Glauber dynamics of the Widom–Rowlinson mixture on the ruby lattice 3.4.6.4

Every site of the ruby lattice 3.4.6.4 (each site has 2 hexagon bonds and 2 triangle bonds) has a particle A or B, or none (0). A configuration's weight has a factor 0 per bond that joins A to B and 1/3 per particle. At rate 1 each site is redrawn given the rest. Bound the generator's least nonzero decay rate Δ, for all large periodic systems whose sides are multiples of 6 cells.

All bounds and ranges are rounded outwards (lower limits down, upper ones up). The percentage width comes from the printed bounds.

Dobrushin's bound. A one-site difference between two coupled copies heals at rate 1. It spreads to a neighbour no faster than its influence, the total variation by which it changes that neighbour's law. So Δ ≥ 1 − Σ influence. Throughout, outside neighbours are treated as independent, even if shared or adjacent, which only adds cases. A site's law, as one neighbour (the partner) changes, with one row for each value of its odds, up to symmetry:
other neighbours | odds A:0:B without the partner | odds if the partner is A, 0, B | influence
hexagon bond:
hexagon A, triangle AB | 0:1:0 | 0:1:0, 0:1:0, 0:1:0 | 0
hexagon 0, triangle 00 | 1:3:1 | 1:3:0, 1:3:1, 0:3:1 | 1/4
hexagon A, triangle AA | 1:3:0 | 1:3:0, 1:3:0, 0:1:0 | 1/4
triangle bond:
hexagon AA, triangle B | 0:1:0 | 0:1:0, 0:1:0, 0:1:0 | 0
hexagon 00, triangle 0 | 1:3:1 | 1:3:0, 1:3:1, 0:3:1 | 1/4
hexagon AA, triangle A | 1:3:0 | 1:3:0, 1:3:0, 0:1:0 | 1/4
Here 1 − (2·1/4 + 2·1/4) is 0, so it fails.

Pairs. Minus the generator is a sum H of projectors hₓ = 1 − (conditional average over site x), which commute unless adjacent, so H² ≥ H + Σ{h,h′} over bonds. Also {h,h′} ≥ −c(h + h′), with c the two sites' maximal correlation given the rest. The largest distinct values:
bond | their odds without each other | joint weights | c²
hexagon | 1:3:0, 0:3:1 | [[0,1,0], [0,3,1], [0,0,0]] | 1²/(1·4·4·1) = 1/16
triangle | 1:3:0, 0:3:1 | [[0,1,0], [0,3,1], [0,0,0]] | 1²/(1·4·4·1) = 1/16
So the largest c on each bond equals the largest influence, and this gains nothing on Dobrushin.

Clusters. A semidefinite program shares the products in H² among the bonds and the connected sets of k sites, so that each set's Σb{h,h′} + Σah is ≥ 0 for every boundary. Then Δ ≥ 1 − Σa, summed over the sets that contain a site.
k | shapes | boundary cases | Δ ≥ (each a constant) | Δ ≥ (each a depends on the neighbours) | unknowns in the latter | seconds
2 | 2 | 18 | none | none | 14 | 0.02
3 | 3 | 139 | 0.138 | 0.175 | 78 | 0.2
Without the positive products of non-neighbours, k = 3 gives 0.126.

Upper bound. Δ ≤ ⟨H²⟩/⟨H⟩ for any test function. Take Σεₓuₓ, with u = 1, 0, −1 on A, 0, B and ε of one sign. With dₓ = hₓuₓ, the ratio is 1 + 2Σ_bonds Re(ε*ε′)⟨dd′⟩/Σ_sites |ε|²⟨d²⟩. Each average lies between its extremes over all boundary conditions of a surrounding patch:
patch | ⟨d²⟩ | ⟨dd′⟩ hexagon | ⟨dd′⟩ triangle | Δ ≤
8 sites (0.03 s) | 0.195 to 0.315 | −0.0666 to −0.0274 | −0.0695 to −0.0245 | 0.671
10 sites (0.05 s) | 0.201 to 0.275 | −0.0578 to −0.0274 | −0.0528 to −0.0245 | 0.623
12 sites (0.2 s) | 0.201 to 0.248 | −0.0526 to −0.0291 | −0.0455 to −0.0271 | 0.547
Per cell, the last is 1 + (−12·0.0291 − 12·0.0271)/(6·0.248). So 0.175 ≤ Δ ≤ 0.547, a width of 68% of the upper bound.